Second-order bounds on the C5–C6 spin correlation in 1,2-oxaborine

1,2-Oxaborine, C₄H₅BO, is the planar ring O–BH–CH–CH–CH–CH, numbered 1 to 6 in that order. The ring atoms lie on a circle in the yz plane, with z pointing from its centre to O1 and numbers increasing from +z towards +y, and outside bonds are radial. It has O1–B2 = 1.39, B2–C3 = 1.53, C3–C4 = 1.38, C4–C5 = 1.43, C5–C6 = 1.37, C6–O1 = 1.33, B–H = 1.19 and C–H = 1.09 Å. Ĥ is the Coulomb Hamiltonian of 6 π electrons (36 more are frozen) in 6 orbitals: π₁² π₂² π₃² of Hartree–Fock (RHF) in cc-pVDZ, and the 3 virtual π combinations closest to the STO-3G space. Its rounded integrals define a finite-basis problem, not the continuum one. Energies are in Eh, with totals counted from E(RHF) = −253.974 Eh. The Fock levels are π₁ −0.606 (66% on O1), π₂ −0.424 (36% on C4), π₃ −0.318 (32% on C3), π₄ 0.184 (30% on C4), π₅ 0.263 (41% on B2) and π₆ 0.430 (25% on C3). Percentages are uncertified weights of orbitals on atoms and, below, of vectors in excitations i → a of the RHF determinant (only the largest are listed).

ψ is the lowest of 175 ¹A′ states (in Cs), and A is the C5–C6 spin correlation, the scalar product of the π spins on the two atoms. Operators are projected on these states. Atomic orbitals are the valence STO-3G functions, projected on the active orbitals and Löwdin-orthogonalized. Enclose ⟨A⟩ in ψ with a width quadratic in the error of the trial states φ: configuration interaction truncated by excitation rank. A sharp floor under the second level may be used. Bounds are rounded outwards. Widths are taken from the printed bounds; other table entries, intermediate steps and diagnostics use unrounded values.

As exceptions, shares of the width and ratios quoted in the text come from the printed numbers. The bound s on the sine of φ's angle to ψ is rounded up.

On the ¹A′ states, verified factorizations give A₋ = −0.75 ≤ A ≤ A₊ = 0.25. The second ¹A′ level (59% π₃ → π₄), rounded down, is β = 0.224. A verified Cholesky factorization of Ĥ − β plus a rank-one term proves that only ψ lies below it (this step needs the whole matrix, and is not timed below). Let E and a be the means in φ, r = (Ĥ − E)φ, σ = ‖r‖ and f = (A − a)φ. By Temple and Eckart, the sine of φ's angle to ψ is at most s = σ/√(σ² + (β − E)²).

For x ⊥ φ, subtracting [Ĥ, |x⟩⟨φ| − |φ⟩⟨x|] from A leaves ⟨A⟩ unchanged since ψ is an eigenstate (the hypervirial theorem). In φ, the mean becomes a′ = a − 2⟨r, x⟩ and the spread ρ = ‖f − Kx‖, where K is Ĥ − E projected off φ. Splitting ψ along and across φ then puts ⟨A⟩ between a′ ∓ 2sρ + s²(A∓ − a′ ∓ 2σ‖x‖), and solving Kx ≈ f removes the term linear in s.

CISDTQ has E = −0.0532 and σ = 0.005549, so s = 0.005549/√(0.005549² + 0.2772²) ≈ 0.0201. It has a = −0.369027, ‖f‖ = 0.3842 and ⟨r, f⟩ = 2.05×10⁻⁵. On f, K has mean 0.64792 and root mean square 0.70481, so the best multiple is x = (0.64792/0.70481²) f = 1.30 f, with ρ = 0.3842×√(1 − (0.64792/0.70481)²) ≈ 0.151. With x minimizing ρ among m vectors f, Kf, …:
m | ms | ρ | ‖x‖ | a′ | 2sρ | lower | upper
0 | – | 0.384 | 0 | −0.369027 | 0.0154 | −0.385 | −0.353
1 | 0.2 | 0.151 | 0.501 | −0.369080 | 0.00605 | −0.376 | −0.362
2 | 0.7 | 0.0754 | 0.692 | −0.369085 | 0.00302 | −0.3723 | −0.3658
4 | 1 | 0.0197 | 0.816 | −0.369072 | 0.000790 | −0.3701 | −0.3680
8 | 2 | 0.00171 | 0.833 | −0.369088 | 6.85×10⁻⁵ | −0.36932 | −0.36876
16 | 2 | 1.14×10⁻⁵ | 0.833 | −0.369087 | 4.58×10⁻⁷ | −0.36925 | −0.36883

At m = 16 the bounds are −0.369087 − 4.58×10⁻⁷ − 0.000401×(0.381 + 0.0092) and −0.369087 + 4.58×10⁻⁷ + 0.000401×(0.619 + 0.0092). The two terms in ρ are then 0.22% of the width, against 96% at m = 0. The last x is 21% π₃ → π₄, 19% π₂ → π₄ and 10% π₂ → π₅, and its largest contributions to a′ − a are −2.6×10⁻⁵ (π₁² π₂² π₃² → π₄² π₅² π₆²), −1.9×10⁻⁵ (π₁² π₂ π₃² → π₄² π₅ π₆²) and −8.4×10⁻⁶ (π₁ π₂² π₃² → π₄² π₅ π₆²).

Diagonalization gives −0.36909, from which these errors are counted. Each row uses the first m within 15% of its best width (before clipping to A's range), and the last column divides its width by 0.106, the distance from RHF's −0.263 to the uncertified true −0.369 (A₋ or A₊ marks a bound no better than that):
φ | dimension | σ | s | error of a | of the last a′ | width at m = 0 | m used | lower | upper | relative width
RHF | 1 | 0.208 | 0.680 | 0.11 | −0.011 | 1.0 | 4 | A₋ | 0.12 | 8.2
CISD | 55 | 0.0573 | 0.204 | 0.0085 | 0.00010 | 0.37 | 8 | −0.390 | −0.338 | 0.49
CISDT | 120 | 0.0509 | 0.182 | 0.0063 | 3.9×10⁻⁷ | 0.32 | 8 | −0.386 | −0.345 | 0.39
CISDTQ | 165 | 0.00555 | 0.0201 | 6.0×10⁻⁵ | −1.2×10⁻⁷ | 0.032 | 16 | −0.36925 | −0.36883 | 0.0040
CISDTQ5 | 174 | 0.00421 | 0.0153 | 2.7×10⁻⁵ | −1.6×10⁻⁷ | 0.024 | 16 | −0.36918 | −0.36894 | 0.0023

From CISD to CISDTQ5, s falls 13-fold, the plain width 15-fold and the corrected one 220-fold. The RHF value, −0.262791, is first excluded by CISD, and CISDTQ5 proves that correlation in this space lowers ⟨A⟩ by 0.10614 to 0.10639. ⟨A⟩ is negative, as CISD is the first to prove. Since separable states of two orbitals cannot go below −1/4, these two are entangled.